Two equal rooms joined by three doors

The hard box 0 < x < 30, 0 < y < 12 has a thin hard wall at x = 15, open for 0 < y < 2, 3 < y < 4 and 10 < y < 11. Bound the lowest levels of the continuum −∇².

Bounds, including those on the lowest level's shift, are rounded outwards (lower ones down, upper ones up). Gaps and the shift come from the printed numbers.

Without the wall, the first levels are 29π²/3600 = 0.07951 and 41π²/3600 = 0.11240383. With the doors shut, the first is 41π²/3600 = 0.11240383. At energy E, the mode sin qy with q = mπ/12 has κ = √(q² − E), and with unit value at the wall and zero at both ends, its slope drops there by D = 2κ coth 15κ.

Weinstein's method lowers the levels by relaxing ψ = 0 on the wall to the single condition ∫gψ dy = 0. Take g = 7 on (2, 2.25), 4 on (2.25, 2.75), 10 on (2.75, 3), 12 on (4, 4.25), 5 on (4.25, 9.75), 3 on (9.75, 10), 3 on (11, 11.25) and 1 on (11.25, 12), so that G = ∫g sin qy dy = [7 cos(2q) − 3 cos(9q/4) + 6 cos(11q/4) − 10 cos(3q) + 12 cos(4q) − 7 cos(17q/4) − 2 cos(39q/4) − 3 cos(10q) + 3 cos(11q) − 2 cos(45q/4) − cos(12q)]/q. At E = 0.111:

m | κ | D | G | G²/D ≤
1 | 0.206061i | −8.125 | 31.461 | −121.8
2 | 0.40393 | 0.8079 | −2.136 | 5.7
3 | 0.7112 | 1.422 | −0.841 | 0.5
4 | 0.9928 | 1.986 | 0.609 | 0.2
5 | 1.266 | 2.532 | −2.993 | 3.6
6 | 1.535 | 3.070 | 1.331 | 0.6
7 | 1.802 | 3.604 | −3.022 | 2.6
8 | 2.0677 | 4.135 | −4.413 | 4.8
9 | 2.3325 | 4.665 | −2.203 | 1.1
10 | 2.5967 | 5.193 | −3.328 | 2.2

The later terms add at most 25.5, for a total of at most −75. A negative total means that the constraint removes the one level below E, so λ₁ ≥ 0.111. From above, let ψ solve −∇²ψ = Eψ in each room. Across the doors it is piecewise linear, with 0 at the ends and 3 at 1, 4 at 1.5, 6 at 3.5 and 3 at 10.5. Its transform is F = [sin(q) + 10 sin(3q/2) − 8 sin(2q) − 12 sin(3q) + 24 sin(7q/2) − 12 sin(4q) − 6 sin(10q) + 12 sin(21q/2) − 6 sin(11q)]/q². At E = 0.1121:

m | κ | D | F | F²D ≤
1 | 0.208713i | −38.30 | 4.1996 | −675.4
2 | 0.40256 | 0.8051 | 4.172 | 14.1
3 | 0.7105 | 1.421 | 5.656 | 45.5
4 | 0.9922 | 1.984 | 0.659 | 0.9
5 | 1.2655 | 2.531 | 2.089 | 11.1
6 | 1.5347 | 3.069 | 0.249 | 0.2
7 | 1.80175 | 3.6035 | 3.5180 | 44.6
8 | 2.0675 | 4.135 | 4.146 | 71.1
9 | 2.3323 | 4.665 | 2.834 | 37.5
10 | 2.5965 | 5.193 | 1.641 | 14.0

The later terms add at most 416.1, for a total of at most −20.3. This has the sign of ∫|∇ψ|² − Eψ², so λ₁ ≤ 0.1121. With several functions of each kind the sums become matrices, whose negative eigenvalues count the levels. The first row below starts afresh, with a constant g on each piece of wall and a single hat function in each door, and later rows subdivide these, most finely near the wall's tips. Levels that the first row already fixes to within 0.05% are left out.

functions g, ψ | λ₁ | λ₃ | λ₅ | λ₁'s gap/shift | time
3, 3 | 0.11166 to 0.11212 | 0.2405 to 0.2429 | 0.3077 to 0.3174 | 109% | 0.1 s
13, 9 | 0.111933 to 0.112033 | 0.2420 to 0.2425 | 0.3167 to 0.3172 | 24% | 0.2 s
26, 20 | 0.111970 to 0.111995 | 0.2422 to 0.2424 | 0.3169 to 0.3171 | 5.9% | 0.4 s
55, 47 | 0.1119813 to 0.1119836 | 0.2422 to 0.2423 | 0.3169 to 0.3171 | 0.55% | 0.9 s

The shift of λ₁ from the shut room is 0.0004202 to 0.0004226, and the table divides by the first. This shift is also the splitting from the lowest odd state, since that ignores the doors.